N-representability conditions along a potential curve: starting from 9 electrons in 6 orbitals of the methylperoxyl radical with its O2–O3 bond stretched to 1.45 Å

We compare three geometries.
A. The methylperoxyl radical (CH₃O₂, SMILES CO[O], with its heavy atoms numbered from the left), with its O2–O3 bond stretched from 1.30 to 1.45 Å. Its heavy atoms lie in the xy plane.
B. The methylperoxyl radical, with its O2–O3 bond stretched from 1.30 to 1.95 Å. Its heavy atoms lie in the xy plane.
C. The methylperoxyl radical, with its O2–O3 bond stretched from 1.30 to 2.25 Å. Its heavy atoms lie in the xy plane.

We keep 9 electrons in 6 localized ROHF/cc-pVDZ orbitals of the doublet, and freeze the other 16. Filled in the mean field: 1 = sp(O2), 2 = σ(O2–O3), 3 = pz(O2), 4 = p(O3). Half filled: 5 = pz(O3). Empty: 6 = σ*(O2–O3).

H = Σ h_pq E_pq + ½ Σ (pq|rs)(E_pq E_rs − δ_qr E_ps), where E_pq = a_p†a_q + b_p†b_q, and a and b annihilate up and down electrons. Our bounds are for this finite model, defined by these rounded integrals, with h_pq = h_qp, (pq|rs) = (qp|rs) = (rs|pq) and all others zero. Repulsion integrals under 8 were replaced by their mean field. All energies are in millihartree. H leaves out the nuclear repulsion and the frozen electrons' energy, which change with the geometry, so only the gaps can be compared between geometries. Each integral is given at A/B/C.
h11 = −5141/−4934/−4810, h22 = −5441/−4400/−4088, h33 = −4790/−4403/−4255, h44 = −4496/−4080/−3913, h55 = −4516/−4122/−3950, h66 = −4777/−4357/−4165, h12 = −304/−186/−126, h14 = 56/18/9, h16 = −227/−169/−146, h24 = 27/−1/−1, h26 = −145/−157/−152, h35 = 17/14/15
(11|11) = 916/901/896, (11|22) = 548/480/448, (11|33) = 708/744/748, (11|44) = 316/259/231, (11|55) = 343/261/231, (11|66) = 574/558/549, (22|22) = 740/553/508, (22|33) = 570/468/431, (22|44) = 570/508/492, (22|55) = 573/514/498, (22|66) = 698/556/512, (33|33) = 731/785/793, (33|44) = 350/257/225, (33|55) = 384/261/226, (33|66) = 574/535/523, (44|44) = 802/801/799, (44|55) = 712/731/731, (44|66) = 580/490/451, (55|55) = 780/826/826, (55|66) = 588/497/457, (66|66) = 708/595/556
(12|12) = 38/48/47, (13|13) = 99/120/123, (15|15) = 8/0/0, (16|16) = 56/71/75, (23|23) = 34/18/16, (24|24) = 30/22/21, (25|25) = 25/22/22, (26|26) = 226/234/240, (35|35) = 54/0/0, (36|36) = 26/24/24, (45|45) = 39/41/41, (46|46) = 28/20/18, (56|56) = 29/21/19
(11|12) = 9/0/0, (11|16) = −18/−11/0, (11|24) = −13/0/0, (11|26) = 192/225/237, (11|35) = −105/−33/−17, (22|12) = 44/30/20, (22|16) = 59/39/29, (22|26) = 0/−20/−33, (33|12) = 22/8/0, (33|16) = 10/0/0, (33|26) = 162/210/223, (33|35) = −97/−36/−19, (44|12) = 11/14/12, (44|16) = 48/36/29, (44|26) = −185/−214/−227, (44|35) = 91/26/12, (55|12) = 9/14/12, (55|16) = 45/37/29, (55|26) = −168/−218/−232, (55|35) = 98/30/14, (66|12) = 27/18/11, (66|16) = 44/28/21, (66|26) = 0/26/38
(12|16) = 43/57/59, (12|26) = 18/0/0, (13|15) = −28/−8/0, (13|23) = 24/9/0, (13|36) = 17/9/0, (16|26) = −10/−9/−8, (16|35) = 13/0/0, (23|25) = 8/0/0, (23|36) = 23/20/19, (23|56) = −17/0/0, (24|46) = −26/−21/−20, (25|36) = −9/0/0, (25|56) = −24/−21/−20, (26|35) = −88/−26/−13, (34|45) = 9/0/0

We want one set of conditions that bounds the energy E of the lowest doublet well at all three geometries. Which are needed where? The variational 2-RDM (two-electron reduced density matrix) lower bound, or bootstrap, is a semidefinite program. Its unknowns are the one- and two-body moments (expectation values), and it minimizes ⟨H⟩ under conditions that the true state meets. The moments that it finds, the minimizer, need not be those of any state. They can be taken real, and averaged over spin rotations and the changes of orbitals' signs that leave H unchanged. For an open shell, averaging over rotations makes the program smaller but the bound weaker. We start with the sum rules ⟨N⟩ = 9, ⟨E_pq N⟩ = 9⟨E_pq⟩ and ⟨S²⟩ = ¾, and with ⟨O†O⟩ ≥ 0 for every O that removes two electrons (the P condition), adds two (Q) or moves one (G). At each step we try further conditions, going on to larger ones, up to a limit, if none gains much. We shortlist them by their results, and from that list keep the cheapest that lowers the largest gap at least half as much as the best.

For orbital 1, say, α1 = a1†a1, β1 = b1†b1, α1′ = 1 − α1, n1 = E11, m1 = 2 − n1, q1 = n1 − 1, S1 is its spin, and s1 projects on single occupation. Numbers are computed in floating point unless they are called proved. Proved bounds are rounded outwards. Unproved energies and gains can be off by 1 in their last digit, as we round them so that they add up. Working uses the printed numbers, an expectation value given without working uses the unrounded moments, and a 0 may be a small number rounded.

The upper bounds come from trial states. Their main configurations are given as the number of electrons in each orbital, with their weights rounded down.
At A, the lowest doublet eigenvector is at −25372.256, with 222210 94.3%, 202212 2.0%, 211221 1.4%, 221220 1.3%, 212211 0.33%, 112212 0.15%.
At B, the lowest doublet eigenvector is at −22899.421, with 222210 81.5%, 202212 11.8%, 212211 4.6%, 112212 0.57%, 211221 0.53%, 221220 0.39%.
At C, the lowest doublet eigenvector is at −22032.448, with 222210 68.1%, 202212 19.0%, 212211 11.6%, 112212 0.48%, 122211 0.19%, 211221 0.16%.

Step 1. P, Q and G leave gaps of 4.539, 7.565 and 6.468.

We look at A. We show a few of the moments, rounded, in units of 10⁻⁴. We mostly pick ones that differ a lot from the trial state's, or that a test below depends on.
moment | meaning | trial state | minimizer
m2n6 | holes in σ(O2–O3) times electrons in σ*(O2–O3) | 1024 | 1169
S2·S3 | spin correlation of σ(O2–O3) and pz(O2) | −19 | −56
S2·S5 | spin correlation of σ(O2–O3) and pz(O3) | −7 | 56
S5·S6 | spin correlation of pz(O3) and σ*(O2–O3) | −24 | −70
E62 | an electron from σ(O2–O3) to σ*(O2–O3) | 422 | 409
E62² | a pair from σ(O2–O3) to σ*(O2–O3) | −2717 | −2869
E52E65 | electrons from σ(O2–O3) to pz(O3) and from pz(O3) to σ*(O2–O3) | 442 | 988
Against the trial state, the minimizer changes the terms of H that move no electrons by +6.52. Among the others, it saves most on moving an electron from σ(O2–O3) to σ*(O2–O3) (−3.66), then a pair from σ(O2–O3) to σ*(O2–O3) (−3.41), then two electrons from σ(O2–O3) and pz(O2) to pz(O3) and σ*(O2–O3) (−2.04).

To find the numbered tests, we scan thousands of simple inequalities at the minimizer, and pick a few that it breaks, favouring short ones with a large estimated gain.

Erdahl's T2 condition is ⟨O†O + OO†⟩ ≥ 0 for any sum O of products of a creator followed by two annihilators. The three-body terms cancel.
(1) This tests the amplitude for moving an electron from σ(O2–O3) to σ*(O2–O3) with the T2 operators u = a5†a2a6, v = b5†a2b2 and w = b5†a6b6, writing (u,v) for ⟨u†v + vu†⟩.
(u,u) = ⟨α2α5′α6 + α2′α5α6′⟩ = ⟨α6 + α2′α5 − α2′α6 − α5α6⟩ = 389 + 172 − 325 − 217 = 19
(v,v) = ⟨α2β2β5′ + α2′β2′β5⟩ = ⟨1 − α2′ − β2′ − β5 + α2′β2′ + α2′β5 + β2′β5⟩ = 10000 − 325 − 325 − 5155 + 216 + 209 + 172 = 4792
(w,w) = ⟨β5′α6β6 + β5α6′β6′⟩ = ⟨β5 − β5α6 − β5β6 + α6β6⟩ = 5155 − 264 − 217 + 314 = 4988
(u,v) = ⟨a6†b5†b2a5⟩ = 436
(u,w) = ⟨−a5†b6†b5a2⟩ = −436
(v,w) = ⟨a6†b6†b2a2⟩ = −1434
For O = 19u − v + w, (O,O) = 361(19) + 4792 + 4988 − 38(436) + 38(−436) − 2(−1434) = −13629, which is impossible. The trial state gives 6565.

We look at B.
moment | meaning | trial state | minimizer
m4 | holes in p(O3) | 11 | 421
s5 | pz(O3) singly occupied | 9894 | 9506
S2·S6 | spin correlation of σ(O2–O3) and σ*(O2–O3) | 63 | −89
E62 | an electron from σ(O2–O3) to σ*(O2–O3) | 396 | 350
E52² | a pair from σ(O2–O3) to pz(O3) | −8 | 282
Against the trial state, the minimizer changes the terms of H that move no electrons by +14.91. Among the others, it saves most on moving an electron from σ(O2–O3) to σ*(O2–O3) (−17.17).

(2) An orbital that is empty or doubly occupied acts as a spin ½ (Anderson's pseudospin), which adding a pair flips. W = ¼[(n2 − 1)(n5 − 1) + (E25² + E52²)] is a product of the pseudospins of σ(O2–O3) and pz(O3). It is ¼ or −¾ if neither is singly occupied, and otherwise 0. So W ≤ ¼(1 − s5).
⟨¼(1 − s5) − W⟩ = ⟨¼ − ¼ q5 − ¼ s5 + ¼ m2q5 − ½ E52²⟩ = 2500 − ¼(460) − ¼(9506) + ¼(68) − ½(282) = −115.5, which is impossible. The trial state gives 22.1.

(3) This tests the amplitude for moving an electron from σ(O2–O3) to σ*(O2–O3) with the T2 operators u = b2†a2a6, v = b5†a2a5 and w = b5†a5a6.
(u,u) = ⟨α2β2′α6 + α2′β2α6′⟩ = ⟨α2′ − α2′β2′ − α2′α6 + β2′α6⟩ = 1410 − 1230 − 1410 + 1351 = 121
(v,v) = ⟨α2α5β5′ + α2′α5′β5⟩ = ⟨α5 − α2′α5 + α2′β5 − α5β5⟩ = 5230 − 745 + 700 − 477 = 4708
(w,w) = ⟨α5β5′α6 + α5′β5α6′⟩ = ⟨β5 − α5β5 + α5α6 − β5α6⟩ = 5230 − 477 + 823 − 977 = 4599
(u,v) = ⟨−a6†b5†b2a5⟩ = −1214
(u,w) = ⟨−a2†b5†b2a5⟩ = −45
(v,w) = ⟨−a6†a2α5 + a6†a2β5⟩ = −(−461) + 753 = 1214
For O = 13u + 3v − w, (O,O) = 169(121) + 9(4708) + 4599 + 78(−1214) − 26(−45) − 6(1214) = −33386, which is impossible. The trial state gives 15270.

We look at C.
moment | meaning | trial state | minimizer
m2 | holes in σ(O2–O3) | 5053 | 4540
m4 | holes in p(O3) | 8 | 830
s5 | pz(O3) singly occupied | 9966 | 9219
S2·S6 | spin correlation of σ(O2–O3) and σ*(O2–O3) | 215 | −159
E62 | an electron from σ(O2–O3) to σ*(O2–O3) | 484 | 327
Against the trial state, the minimizer changes the terms of H that move no electrons by +30.19. Among the others, it saves most on moving an electron from σ(O2–O3) to σ*(O2–O3) (−27.59).

(4) This tests the amplitude for moving an electron from σ(O2–O3) to σ*(O2–O3) with the T2 operators u = b2†a2a6, v = b4†a2a4 and w = b5†a2a5.
(u,u) = ⟨α2β2′α6 + α2′β2α6′⟩ = ⟨α2′ − α2′β2′ − α2′α6 + β2′α6⟩ = 2270 − 2045 − 2270 + 2164 = 119
(v,v) = ⟨α2α4β4′ + α2′α4′β4⟩ = ⟨β4′ + α2′α4′ − α2′β4′ − α4′β4′⟩ = 415 + 3 − 57 − 19 = 342
(w,w) = ⟨α2α5β5′ + α2′α5′β5⟩ = ⟨α5 − α2′α5 + α2′β5 − α5β5⟩ = 5373 − 1263 + 1134 − 763 = 4481
(u,v) = ⟨−a6†b4†b2a4⟩ = −101
(u,w) = ⟨−a6†b5†b2a5⟩ = −1454
(v,w) = ⟨−a4†b5†b4a5⟩ = 35
For O = 4u + v + w, (O,O) = 16(119) + 342 + 4481 + 8(−101) + 8(−1454) + 2(35) = −5643, which is impossible. The trial state gives 3160.

T1 is like T2, but for products of three annihilators. Braces limit O to some orbitals. Three sets in braces give the orbitals for each of O's three factors. Doublet or quartet limits O to that spin. We can ask that a few orbitals have a positive reduced density matrix, with only the electron numbers and spins that the other orbitals can complete. Its higher moments are new unknowns, shared with any other condition on those orbitals.
A condition's cost is its number of Lagrange multipliers: one for an equation or inequality, and r(r + 1)/2 for each spin block with r rows, which makes 2034 for P, Q and G. Its gain is the rise in the bound when we add it and solve again.
To search for good orbitals for a type of condition, we estimate the gains of many choices at one geometry, solve with up to three of the most promising, and list the best at that geometry. Other candidates may just take the orbitals of a numbered test. In all we solve with 16 conditions, and list 11.
condition | cost | gain at A | gain at B | gain at C | largest gap
(4) with any coefficients | 6 | 0.000 | 1.587 | 1.737 | 5.978
T2 on {5}†{2,6}{2,6} | 11 | 1.274 | 1.676 | 1.031 | 5.889
density matrix of {2,5} | 14 | 0.024 | 0.419 | 0.229 | 7.146
T1 on {2,5,6} | 37 | 0.283 | 0.659 | 0.707 | 6.906
quartet T2 on {2,5,6} | 45 | 0.178 | 1.769 | 1.284 | 5.796
(1) for every choice of orbitals | 60 | 0.960 | 0.065 | 0.010 | 7.500
density matrix of {2,5,6} | 70 | 2.562 | 5.179 | 3.074 | 3.394
quartet T1 | 210 | 0.000 | 0.000 | 0.000 | 7.565
T2 on {2,4,5}†{2}{4,5,6} | 216 | 0.022 | 1.614 | 1.739 | 5.951
quartet T2 on {2,3,5,6} | 300 | 1.176 | 2.061 | 1.340 | 5.504
quartet T2 on {2,4,5,6} | 300 | 0.236 | 2.586 | 2.538 | 4.979
We keep the density matrix of {2,5,6}, and the gaps become 1.977, 2.386 and 3.394.

Step 2. The largest gap is at C.
moment | meaning | trial state | minimizer
m4 | holes in p(O3) | 8 | 6661
s5 | pz(O3) singly occupied | 9966 | 3375
m2m4 | holes in σ(O2–O3) times holes in p(O3) | 1 | 3211
E62 | an electron from σ(O2–O3) to σ*(O2–O3) | 484 | 329
E64E42 | electrons from p(O3) to σ*(O2–O3) and from σ(O2–O3) to p(O3) | 1 | 3188

(5) This tests the amplitude for moving an electron from σ(O2–O3) to σ*(O2–O3) with the T2 operators u = a4†a2a6, v = b4†a2b6 and w = b4†a2b2.
(u,u) = ⟨α2α4′α6 + α2′α4α6′⟩ = ⟨α2′ − α2′α4′ − α2′α6 + α4′α6⟩ = 2347 − 767 − 2225 + 920 = 275
(v,v) = ⟨α2β4′β6 + α2′β4β6′⟩ = ⟨α2′ − α2′β4′ − α2′β6 + β4′β6⟩ = 2347 − 839 − 2197 + 920 = 231
(w,w) = ⟨α2β2β4′ + α2′β2′β4⟩ = ⟨β4′ + α2′β2′ − α2′β4′ − β2′β4′⟩ = 3330 + 2065 − 839 − 767 = 3789
(u,v) = ⟨a4†b6†b4a6⟩ = 79
(u,w) = ⟨a6†b4†b2a4⟩ = 1041
(v,w) = ⟨−b6†b2α2′ + b6†b2β4′⟩ = −(−315) + 553 = 868
For O = 2u + 2v − w, (O,O) = 4(275) + 4(231) + 3789 + 8(79) − 4(1041) − 4(868) = −1191, which is impossible. The trial state gives 3349.

T2′ extends T2 by letting each of its two squares add its own single annihilators, on any of the same orbitals, to O.
We solve with 14 conditions, and list 8.
condition | cost | gain at A | gain at B | gain at C | largest gap
(5) with any coefficients | 6 | 0.000 | 0.000 | 0.101 | 3.293
T2′ on {1,2} | 81 | 0.000 | 0.000 | 0.000 | 3.394
T2 on {3,4,5}†{2,6}{2,6} | 84 | 0.002 | 0.045 | 0.213 | 3.181
density matrices of {1,2,6}, {2,3,6} and {2,4,6} | 210 | 0.424 | 0.734 | 1.385 | 2.009
T1 on {1,2,3,6} | 220 | 0.000 | 0.129 | 0.112 | 3.282
T1 on {1,2,4,6} | 220 | 0.024 | 0.084 | 0.294 | 3.100
T2 on {2,4,6} | 423 | 0.001 | 0.000 | 0.223 | 3.171
T2 on {3,5}†{1,2,6}{2,4,6} | 484 | 0.113 | 0.073 | 0.145 | 3.249
We keep the density matrices of {1,2,6}, {2,3,6} and {2,4,6}, and the gaps become 1.553, 1.652 and 2.009.

Step 3. The largest gap is at C.
moment | meaning | trial state | minimizer
m4 | holes in p(O3) | 8 | 4099
q5 | excess electrons in pz(O3) | 32 | 3882
s5 | pz(O3) singly occupied | 9966 | 6101
E62 | an electron from σ(O2–O3) to σ*(O2–O3) | 484 | 429
E62E53 | electrons from σ(O2–O3) to σ*(O2–O3) and from pz(O2) to pz(O3) | 502 | 934

We solve with 22 conditions, and list 8.
condition | cost | gain at A | gain at B | gain at C | largest gap
quartet T2 on {1,2,3} | 45 | 0.000 | 0.000 | 0.000 | 2.009
T2′ on {1,2} | 81 | 0.000 | 0.000 | 0.000 | 2.009
T1 on {1,2,3,4} | 220 | 0.000 | 0.000 | 0.000 | 2.009
density matrix of {2,4,5,6} | 297 | 0.342 | 1.223 | 1.844 | 1.211
T2 on {2,4,5}†{2}{1,4,5,6} | 378 | 0.000 | 0.000 | 0.337 | 1.672
T2′ on {1,2,3} | 606 | 0.000 | 0.000 | 0.000 | 2.009
T1 on {1,2,3,4,5} | 875 | 0.000 | 0.000 | 0.000 | 2.009
T2 on {2,4,5}†{2,6}{2,3,4,5} | 1266 | 0.000 | 0.000 | 0.438 | 1.652
We keep the density matrix of {2,4,5,6}, and the gaps become 1.211, 0.429 and 0.165.

Step 4. The largest gap is at A.
moment | meaning | trial state | minimizer
q5 | excess electrons in pz(O3) | 287 | 326
s5 | pz(O3) singly occupied | 9710 | 9666
S2·S3 | spin correlation of σ(O2–O3) and pz(O2) | −19 | −34
E62 | an electron from σ(O2–O3) to σ*(O2–O3) | 422 | 435
E62E53 | electrons from σ(O2–O3) to σ*(O2–O3) and from pz(O2) to pz(O3) | 1617 | 1727

We solve with 19 conditions, and list 9.
condition | cost | gain at A | gain at B | gain at C | largest gap
density matrices of {2,3,5}, {3,4,5} and {3,5,6} | 210 | 0.160 | 0.162 | 0.060 | 1.051
quartet T2 on {1,2,4,6} | 300 | 0.001 | 0.000 | 0.000 | 1.210
density matrices of {1,2,5,6} and {2,3,5,6} | 594 | 0.932 | 0.360 | 0.151 | 0.279
T2′ on {2,3,5} | 606 | 0.012 | 0.005 | 0.001 | 1.199
T1 on {1,2,3,5,6} | 875 | 0.003 | 0.088 | 0.019 | 1.208
T2 on {2,3,5,6}†{1,2}{2,3,6} | 1200 | 0.037 | 0.008 | 0.012 | 1.174
quartet T2 on {1,2,3,5,6} | 1275 | 0.142 | 0.071 | 0.027 | 1.069
all of T1 | 2695 | 0.022 | 0.118 | 0.054 | 1.189
quartet T2 on {1,2,3,5,6}†{1,3,4,5,6}{2,3,4,5,6} | 2850 | 0.163 | 0.079 | 0.079 | 1.048
We keep the density matrices of {1,2,5,6} and {2,3,5,6}, and the gaps become 0.279, 0.069 and 0.014.

The non-parallelity error, the largest gap less the smallest, has gone from 3.026 to 0.265. For comparison, P, Q and G would leave 3.417, 6.370 and 5.418 with all of T1 at a cost of 2695, or 0.183, 0.316 and 0.722 with all of T2′ at a cost of 30201.

For the member of the multiplet with Sz = S, which S₊ annihilates, instead of the average over rotations, P, Q and G alone would cost 5772 and leave an energy gap of 1.063 at A, 1.027 at B and 1.050 at C.

For the conditions that we kept, the Lagrange multipliers write H as a constant plus terms with nonnegative expectation values (a sum-of-squares certificate, too long to print). Rounding them and the trial states, checking in exact arithmetic and rounding the result outwards proves −25372.535 ≤ E(A) ≤ −25372.255, −22899.490 ≤ E(B) ≤ −22899.420 and −22032.463 ≤ E(C) ≤ −22032.447.
Evaluating the certificate in the trial state shows where the remaining gap at A is, rounded so as to add up: 0.035 in Q, 0.196 in G, 0.004 in the density matrices of {1,2,6}, {2,3,6} and {2,4,6}, 0.009 in the density matrix of {2,4,5,6} and 0.035 in the density matrices of {1,2,5,6} and {2,3,5,6}. The other conditions have under 0.001 each.